Order of two Bloch levels at Γ in a simple cubic lattice with space group Pn3̄m

A particle in the infinite continuum has H = −∇² + V, with

V = 2 C₁ − 0.4 C₂
C₁ = cos x cos y cos z
C₂ = sin 3x sin y + sin 3x sin z + cyclic

Lengths are in units of a/2π and energies of (2πħ/a)²/2m, for a cube of side a. Reciprocal vectors G = (h, j, l) have integer entries, and |G|² = h² + j² + l².

At Bloch vector k = (0, 0, 0), sector A is even under (x, y, z) → (−y + π, −x + π, z) and (x + π, y + π, −z), and odd under (−x, y + π, z + π). Sector B is even under (x, −y + π, −z + π), and odd under (−x, y + π, z + π) and (z, y, x). Bound their lowest levels, E_A and E_B, and Δ = E_B − E_A. “+ cyclic” adds the two images, under x → y → z → x, of all the terms before it in its sum.

Bounds are rounded outwards (lower ones down, upper ones up), and each term in a sum's upper bound is rounded up. Percentages and bounds on Δ come from the printed numbers.

Term by term V ≥ −(2×1 + 0.4×6) = −4.4, and subdividing the cell proves V ≥ v = −2.51.

Sector A has symmetrized waves of kinetic energy 1, 2, 3, …, of which seven are needed.

function | kinetic energy t | mean square
f₁ = cos z | 1 | 1/2
f₂ = cos x cos y | 2 | 1/4
f₃ = sin x sin 2z + sin y sin 2z | 5 | 1/2
f₄ = cos x cos y cos 2z | 6 | 1/8
f₅ = sin 3x sin y cos z + sin x sin 3y cos z | 11 | 1/4
f₆ = sin 3x sin 2z + sin 3y sin 2z | 13 | 1/2
f₇ = sin x sin 4z + sin y sin 4z | 17 | 1/2

C₁f₁ = (1/2) f₂ + (1/2) f₄
C₂f₁ = (1/2) f₃ + f₅ + (1/2) f₆ + (1/2) f₇
Vf₁ = f₂ − 0.2 f₃ + f₄ − 0.4 f₅ − 0.2 f₆ − 0.2 f₇

So f₁ has energy θ = 1, and squared couplings (after normalization) w₂ = 1²/2 = 0.5, w₃ = 0.2² = 0.04, w₄ = 1²/4 = 0.25, w₅ = 0.4²/2 = 0.08, w₆ = 0.2² = 0.04 and w₇ = 0.2² = 0.04. W = V − v is nonnegative with mean 2.51 in f₁, so Cauchy–Schwarz gives W ≥ |Wf₁⟩⟨Wf₁|/⟨f₁, Wf₁⟩ (Aronszajn). This rank-one term lifts the lowest level of −∇² + v from −1.51 to at least E, for any E between that and the next level, −0.51, at which Σ w/(t + v − E) ≤ 2.51²/(E + 1.51) − 2.51. At E = −0.63 the left side is 0.5/0.12 + 0.04/3.12 + 0.25/4.12 + 0.08/9.12 + 0.04/11.12 + 0.04/15.12 ≤ 4.167 + 0.013 + 0.061 + 0.009 + 0.004 + 0.003 = 4.257 and the right is at least 4.649, so E_A ≥ −0.63. V averages 0 in f₂, so f₁ + u f₂ has energy (1 + u + u²)/(1 + 0.5 u²), and u = −0.73 gives E_A ≤ 0.64.

Sector B starts at t = 1, 5, 5, …, of which ten are needed.

function | t | mean square
g₁ = sin x − sin z | 1 | 1
g₂ = cos 2x sin y − sin y cos 2z | 5 | 1/2
g₃ = cos 2x sin z − sin x cos 2z | 5 | 1/2
g₄ = sin 2x cos y cos z − cos x cos y sin 2z | 6 | 1/4
g₅ = sin 3x − sin 3z | 9 | 1
g₆ = sin 3x sin y sin z − sin x sin y sin 3z | 11 | 1/4
g₇ = sin 3x cos 2z − cos 2x sin 3z | 13 | 1/2
g₈ = cos 2x sin 3y − sin 3y cos 2z | 13 | 1/2
g₉ = cos 4x sin y − sin y cos 4z | 17 | 1/2
g₁₀ = cos 4x sin z − sin x cos 4z | 17 | 1/2

C₁g₁ = (1/2) g₄
C₂g₁ = (1/2) g₂ + (1/2) g₃ − (1/2) g₅ − g₆ + (1/2) g₇ − (1/2) g₈ − (1/2) g₉ − (1/2) g₁₀
Vg₁ = −0.2 g₂ − 0.2 g₃ + g₄ + 0.2 g₅ + 0.4 g₆ − 0.2 g₇ + 0.2 g₈ + 0.2 g₉ + 0.2 g₁₀

Here θ = 1, and w₂ = 0.2²/2 = 0.02, w₃ = 0.2²/2 = 0.02, w₄ = 1²/4 = 0.25, w₅ = 0.2² = 0.04, w₆ = 0.4²/4 = 0.04, w₇ = 0.2²/2 = 0.02, w₈ = 0.2²/2 = 0.02, w₉ = 0.2²/2 = 0.02 and w₁₀ = 0.2²/2 = 0.02. Now W has mean 2.51, and E = 0.86 lies between −1.51 and 2.49. The sum is 0.04/1.63 + 0.25/2.63 + 0.04/5.63 + 0.04/7.63 + 0.04/9.63 + 0.04/13.63 ≤ 0.025 + 0.096 + 0.008 + 0.006 + 0.005 + 0.003 = 0.143, against 2.51²/2.37 − 2.51 ≥ 0.148, so E_B ≥ 0.86. V averages 0.2 in g₄, so g₁ + u g₄ has energy (1 + 0.5 u + 1.55 u²)/(1 + 0.25 u²), and u = −0.19 gives E_B ≤ 0.96.

So far 0.22 ≤ Δ ≤ 1.59, which already puts A lower. Now let P project on a sector's n functions of least kinetic energy, listed above or not. Ritz's upper bound ignores the rest. Schur's lower bound keeps the couplings to them, but lowers V to −2.51 among them. Aronszajn's lowers W = V + 2.51 ≥ 0 to WP(PWP)⁻¹PW, and also bounds the second level, which Temple's inequality needs.

sector | n | Ritz (upper) | Schur | Aronszajn | Temple | (upper − best lower)/splitting | time
A | 1 | 1.00 | −0.81 | −0.63 | no bound | 414% | 5 ms
A | 3 | 0.64 | 0.47 | 0.48 | 0.19 | 41% | 4 ms
A | 7 | 0.558 | 0.532 | 0.533 | 0.428 | 6.4% | 5 ms
A | 17 | 0.5416 | 0.5367 | 0.5368 | 0.5021 | 1.2% | 7 ms
A | 40 | 0.537419 | 0.537364 | 0.537365 | 0.536581 | 0.014% | 11 ms
A | 88 | 0.53736891 | 0.53736844 | 0.53736844 | 0.53735630 | 0.00012% | 26 ms
B | 1 | 1.00 | 0.86 | 0.86 | 0.69 | 36% | 3 ms
B | 4 | 0.99 | 0.87 | 0.88 | 0.83 | 28% | 4 ms
B | 11 | 0.9337 | 0.9304 | 0.9304 | 0.9219 | 0.84% | 5 ms
B | 25 | 0.930996 | 0.930952 | 0.930952 | 0.930703 | 0.011% | 7 ms
B | 56 | 0.9309579 | 0.9309565 | 0.9309565 | 0.9309438 | 0.00036% | 13 ms

Hence 0.39358759 ≤ Δ ≤ 0.39358946, and A is lower. Among all the levels at this k (uncertified), E_A is shared by bands 2 to 4 and E_B is shared by bands 6 and 7.

First-order perturbation theory gives Δ = 0, missing the splitting. Second order gives 1 − 0.5/1 − 0.04/4 − 0.25/5 − 0.08/10 − 0.04/12 − 0.04/16 ≈ 0.4262 for A, which is provably too low, by about 28% of |Δ|. For B it gives 1 − 0.04/4 − 0.25/5 − 0.04/8 − 0.04/10 − 0.04/12 − 0.04/16 ≈ 0.9252, which is provably too low, by about 1.5% of |Δ|.

Against E_B ≈ 0.930957, at n = 11 the Ritz value, 0.933625, is 0.002668 too high and the Schur bound, 0.930478, is 0.000479 too low. The omitted part of the state has mean kinetic energy 17 and mean potential −0.1 (uncertified), where the bound assumes −2.51. Giving every omitted function the least of their kinetic energies, 14, makes the Schur bound 0.929539, which multiplies its error by 3.0. Using the floor −4.4 instead makes the Schur bound 0.929972, which multiplies its error by 2.1.